A sum of squares for a Heisenberg magnet on an open chain of seven sites

Site i has spin sᵢ and spin vector Sᵢ (ħ = 1). Enclose the lowest eigenvalue E₀ of
  (a) H = 4S₁·S₂ + S₂·S₃ + 3S₃·S₄ + 3S₄·S₅ + S₅·S₆ + 4S₆·S₇, with all spins 1/2
  (b) H = −S₁·S₂ + 2S₂·S₃ − S₃·S₄ − S₄·S₅ + 2S₅·S₆ − S₆·S₇, with all spins 1/2

Bounds are rounded outwards (lower ones down, upper ones up). Percentages come from the rounded numbers as printed.

(a) The aim is to write the energy as a constant plus squares A†A, whose means cannot be negative. Write [i j] for 4Sᵢ·Sⱼ. For spins ½, [i j]² = 3 − 2[i j] and [i j][j k] + [j k][i j] = 2[i k]. H is unchanged by the site permutation (1 7)(2 6)(3 5). Average the ground state over the group that this generates, and write ≃ between operators that then have equal means. Let K = 4H ≃ 8[1 2] + 2[2 3] + 6[3 4], and take
  A₁ = 13 + [5 6] + 4[6 7]
    A₁² = 220 + 24[5 6] + 72[6 7] + 8[5 7] ≃ 220 + 24[2 3] + 72[1 2] + 8[1 3]
  A₂ = 4 + [3 4] + [4 5]
    A₂² = 22 + 6[3 4] + 6[4 5] + 2[3 5] ≃ 22 + 12[3 4] + 2[3 5]
Let W = A₁² + 6A₂², and compare it with the energy term by term:
operator | coefficient in W | in 12K
[1 2] | 72 | 96
[2 3] | 24 | 24
[3 4] | 6·12 = 72 | 72
[1 3] | 8 | 0
[3 5] | 6·2 = 12 | 0
1 | 220 + 6·22 = 352 | 0
So 12K ≃ W − 352 + 24[1 2] − 8[1 3] − 12[3 5]. As ⟨W⟩ ≥ 0 and each bracket is −3 or 1, 4E₀ ≥ (−352 − 72 − 8 − 12)/12 = −37.

For an upper bound, take the state with
  S₃ + S₅ (spin 1) and S₄ coupled to spin 1/2 up, with scalar product −1 and ⟨S₃ᶻ⟩ = ⟨S₅ᶻ⟩ = 1/3, ⟨S₄ᶻ⟩ = −1/6
  the singlets S₁·S₂ = S₆·S₇ = −3/4
In a group of sites at its largest spin p, Sᵢ acts as sᵢ/p times the group's spin, and an inner bond gives sᵢsⱼ. The moments follow from a rule: if spins p and q are coupled to total spin S with Sᶻ = S, the first has the mean z component [S(S+1) + p(p+1) − q(q+1)]/(2S + 2). A bond between separate factors of the state gives ⟨Sᵢᶻ⟩⟨Sⱼᶻ⟩. This gives ⟨H⟩ = 4·(−3/4) + 3·(−1/2) + 3·(−1/2) + 4·(−3/4) = −9.

Hence −9.25 ≤ E₀ ≤ −9, a gap of 2.8% of the trial energy's depth below the spectrum's mean (at 0). Numerically (uncertified) E₀ ≈ −9.0762, so the lower bound has 70% of the slack.

(b) Average as before. Let K = 4H ≃ −2[1 2] + 4[2 3] − 2[3 4], and take
  A₁ = 6 + 2[5 6] − [6 7]
    A₁² = 51 + 16[5 6] − 14[6 7] − 4[5 7] ≃ 51 + 16[2 3] − 14[1 2] − 4[1 3]
  A₂ = 9 + [1 3] + 3[2 3]
    A₂² = 111 + 16[1 3] + 36[2 3] + 6[1 2]
Let W = 28A₁² + 7A₂²:
operator | in W | in 180K
[1 2] | 28·(−14) + 7·6 = −350 | −360
[2 3] | 28·16 + 7·36 = 700 | 720
[3 4] | 0 | −360
[1 3] | 28·(−4) + 7·16 = 0 | 0
1 | 28·51 + 7·111 = 2205 | 0
So 180K ≃ W − 2205 − 10[1 2] + 20[2 3] − 360[3 4]. Thus 4E₀ ≥ (−2205 − 10 − 60 − 360)/180 = −527/36 ≥ −14.6389.

For an upper bound, take 5a + 2b + c − d, where a = (1,4)(2,3)(5,6), b = (1,3)(2,4)(5,6), c = (1,6)(2,3)(4,7), d = (2,3)(4,6)(5,7) are products of singlets (↑↓ − ↓↑)/√2, with the free spin up. Between two of them, Sᵢ·Sⱼ is −3/4 or 3/4 times the overlap if their bonds link i to j in an odd or even number of steps, and otherwise 0. So
  ⟨a|H|a⟩ = (3/4)(−2 − 2) = −3
  ⟨a|b⟩ = 1/2, ⟨a|H|b⟩ = (3/8)(−1 − 2 − 1 − 2) = −9/4
  ⟨a|c⟩ = −1/4, ⟨a|H|c⟩ = (−3/16)(−2 + 1 − 2 + 1) = 3/8
  ⟨a|d⟩ = −1/4, ⟨a|H|d⟩ = (−3/16)(−2 − 1 − 2 − 1) = 9/8
  ⟨b|H|b⟩ = (3/4)(−2) = −3/2
  ⟨b|c⟩ = −1/8, ⟨b|H|c⟩ = (−3/32)(−1 − 2 − 1 + 1 − 2 + 1) = 3/8
  ⟨b|d⟩ = −1/8, ⟨b|H|d⟩ = (−3/32)(−1 − 2 − 1 − 1 − 2 − 1) = 3/4
  ⟨c|H|c⟩ = (3/4)(−2) = −3/2
  ⟨c|d⟩ = 1/4, ⟨c|H|d⟩ = (3/16)(−2 − 1 − 2 − 1) = −9/8
  ⟨d|H|d⟩ = (3/4)(−2) = −3/2
and ⟨H⟩ = [25·(−3) + 20·(−9/4) + 10·(3/8) − 10·(9/8) + 4·(−3/2) + 4·(3/8) − 4·(3/4) − 3/2 − 2·(−9/8) − 3/2]/[25 + 20·(1/2) + 10·(−1/4) − 10·(−1/4) + 4 + 4·(−1/8) − 4·(−1/8) + 1 − 2·(1/4) + 1] = −181/54 ≤ −3.3518.

Hence −3.6598 ≤ E₀ ≤ −3.3518, a gap of 9.2% of the trial energy's depth below the spectrum's mean (at 0). Numerically E₀ ≈ −3.4024, so the lower bound has 84% of the slack.